Boundary terms in a cluster bound for the Hubbard model with exchange on a two-dimensional net with triangles and three sites per cell at n = 5/3

Spin-½ electrons move on an infinite two-dimensional lattice with sites A, B and C in each cell. Each cell's bonds, with the far end's cell offset in brackets, are of four types:
  α: A–B
  β: A–C, B–C
  γ: B–A(0,1), B–A(1,1)
  δ: B–C(0,1), C–A(1,1)
Coordination numbers are 5 for A and B, and 4 for C.

  H = Σ_bonds [−t T_ij + J S_i·S_j] + Σ_sites U d_i,

with T_ij = Σ_σ (c†_iσ c_jσ + h.c.), n_i = n_i↑ + n_i↓, d_i = n_i↑ n_i↓ and S_i the spin at i. Here t = 1, J = −0.4 and U = 8. There are n = 5/3 electrons per site, or 5 per cell, and e is the ground-state energy per site.

Take the cluster A00 B00 C00 C01 A11, with sites numbered 1 to 5 in that order. Sites are named by position, so B10 is site B of cell (1,0). Which equalities between the means of equivalent operators raise its lower bound on e most, starting from equal weights?

Bounds are rounded outwards (lower ones down, upper ones up). Gaps and percentages come from the printed numbers.

Averaging a ground state over the lattice's symmetries keeps its energy and gives equivalent terms equal means. The equivalent sites are A ~ B. So if a cluster operator h has the same total coefficient, for each type of term, as one cell of H − μ Σ n_i, then 3e − 5μ = ⟨h⟩, which is at least the lowest level λ of h over all sectors of particle number and Sᶻ. Each bound has its own best μ, and a cluster's means refer to a mixture of the lowest states of h with the right density. The cluster has the bonds α 12, β 13 23, γ 25, δ 24 35. Equal weights give
  h = −(T_12 + T_13 + T_23 + T_24 + T_35) − 2 T_25 + (16/3)(d_1 + d_2 + d_5) + 4(d_3 + d_4) − 0.4(S_1·S_2 + S_1·S_3 + S_2·S_3 + S_2·S_4 + S_3·S_5) − 0.8 S_2·S_5 − μ[(2/3)(n_1 + n_2 + n_5) + 0.5(n_3 + n_4)],
and e ≥ 4.2539 at μ ≈ 10.22. The largest sector has 100 states. Some of the means that should agree are (uncertified)
  d_1 0.818, d_2 0.482, d_5 0.643;
  d_3 0.556, d_4 0.854;
  T_13 0.447, T_23 0.187;
  S_1·S_3 0.008, S_2·S_3 0.055;
  T_24 0.528, T_35 0.293;
  S_2·S_4 0.002, S_3·S_5 0.035;
  n_1 1.818, n_2 1.482, n_5 1.643;
  n_3 1.556, n_4 1.854.

Upper bounds come from trial states. Uncorrelated sites, filled at random so as to minimize just the on-site terms, have energy 16/3. A Hartree–Fock state (local spins up to 0.17, a net spin of 0.17 per site) gives e ≤ 4.6043. Separate strips holding 6/7 of the bonds, in matrix-product states of bond dimension 50, give e ≤ 4.6627. A gap is the distance from a lower bound to 4.6043, relative to the energy 16/3 − 4.6043 ≈ 0.7290 gained over the uncorrelated sites.

If operators F and G are equivalent in the lattice, a multiple of F − G may be added to h, and the best one forces ⟨F⟩ = ⟨G⟩. For the five types of operator whose means disagree most, among simple ones on up to three orbitals, imposing just the most violated relation gives
  n_1 n_3 − n_2 n_3, with mean 0.483: e ≥ 4.2879;
  n_3 d_1 − n_3 d_2, with mean 0.482: e ≥ 4.2879;
  n_2 T_13 − n_1 T_23, with mean 0.358: e ≥ 4.2594;
  n_1 − n_2, with mean 0.336: e ≥ 4.2956;
  d_1 − d_2, with mean 0.336: e ≥ 4.2951.
Each step below makes such trials and keeps the best, reoptimizing all coefficients. An arrow is a translation, and ~ another symmetry.
step | F | G | their sites | ⟨F⟩, ⟨G⟩ before | both after | lower bound | its rise as a share of the starting gap
1 | n_1 | n_2 | A00 ~ B00 | 1.818, 1.482 | 1.605 | 4.2956 | 12%
2 | T_13 | T_23 | A00 C00 ~ B00 C00 | 0.530, −0.430 | 0.366 | 4.3570 | 18%
3 | T_24 | T_35 | B00 C01 ~ C00 A11 | 0.471, 0.108 | 0.358 | 4.3734 | 4.7%
4 | n_2 d_4 | n_5 d_3 | B00 C01 ~ A11 C00 | 1.450, 0.826 | 1.153 | 4.4331 | 17%
5 | n_2 n_3 | n_1 n_3 | B00 C00 ~ A00 C00 | 2.823, 2.808 | 2.820 | 4.4335 | 0.1%
6 | d_4 | d_3 | C01 → C00 | 0.731, 0.727 | 0.728 | 4.4336 | 0.03%
7 | n_4 d_2 | n_3 d_5 | C01 B00 ~ C00 A11 | 1.062, 1.050 | 1.061 | 4.4342 | 0.2%

Steps 4, 5 and 7 bring in operators that h did not contain. Rounded to three decimals, the final certificate, at μ = 9.88, adds to h
  1.127(n_1 − n_2) + 0.591(T_13 − T_23) + 0.704(T_24 − T_35) − 0.255(n_2 d_4 − n_5 d_3) + 0.022(n_2 n_3 − n_1 n_3) + 0.995(d_4 − d_3) + 0.316(n_4 d_2 − n_3 d_5).
With 0, 1, 2, … electrons the lowest levels are about 0.00, −10.40, −19.08, −24.44, −29.36, −32.99, −35.42, −35.92, −36.097, −36.097, −35.28. The proved minimum gives e ≥ [−36.0975 + 9.88 × 5]/3 ≥ 4.4341. A separate certificate, not shown, has less rounded coefficients, and its own minimum over all particle numbers gives 4.4342.

Optimizing the weights of H's terms imposes 10 relations and gives 4.4342. Whole families, with P_ij = c†_i↑ c†_i↓ c_j↓ c_j↑ + h.c., X_ij = Σ_σ (c†_iσ c_jσ + h.c.) n_i,−σ, Y_ij = Σ_σ (c†_iσ c_jσ + h.c.)(n_i,−σ − n_j,−σ)², S_ij = ½ c†_i σ c_j + h.c. (σ being the Pauli matrices) and R_kij = c†_k↑ c†_k↓ (c_i↓ c_j↑ + c_j↓ c_i↑) + h.c., add next to nothing to that. The trials were of n_i n_j, X_ij, Y_ij, n_i d_j, d_i d_j, n_k T_ij, S_k·S_ij, R_kij, d_k T_ij, P_ij, n_k S_i·S_j and d_k S_i·S_j, alone and in combination.

The gap 0.1701 of the best bound splits among the terms of H by the difference of their uncertified means:
term | coefficient per site | mean in the bound | in the best trial state | part of the gap
d_i on A and B | 16/3 | 0.635 | 0.650 | 0.080
d_i on C | 8/3 | 0.729 | 0.699 | −0.080
T_ij on α bonds | −1/3 | 0.682 | 0.371 | 0.104
T_ij on β bonds | −2/3 | 0.113 | 0.168 | −0.037
T_ij on γ bonds | −2/3 | 0.474 | 0.301 | 0.115
T_ij on δ bonds | −2/3 | 0.396 | 0.408 | −0.008
Four smaller terms, not listed, make up −0.004.

Result: 4.4342 ≤ e ≤ 4.6043, a gap of 23%. The lower bound comes from the separate certificate for step 7.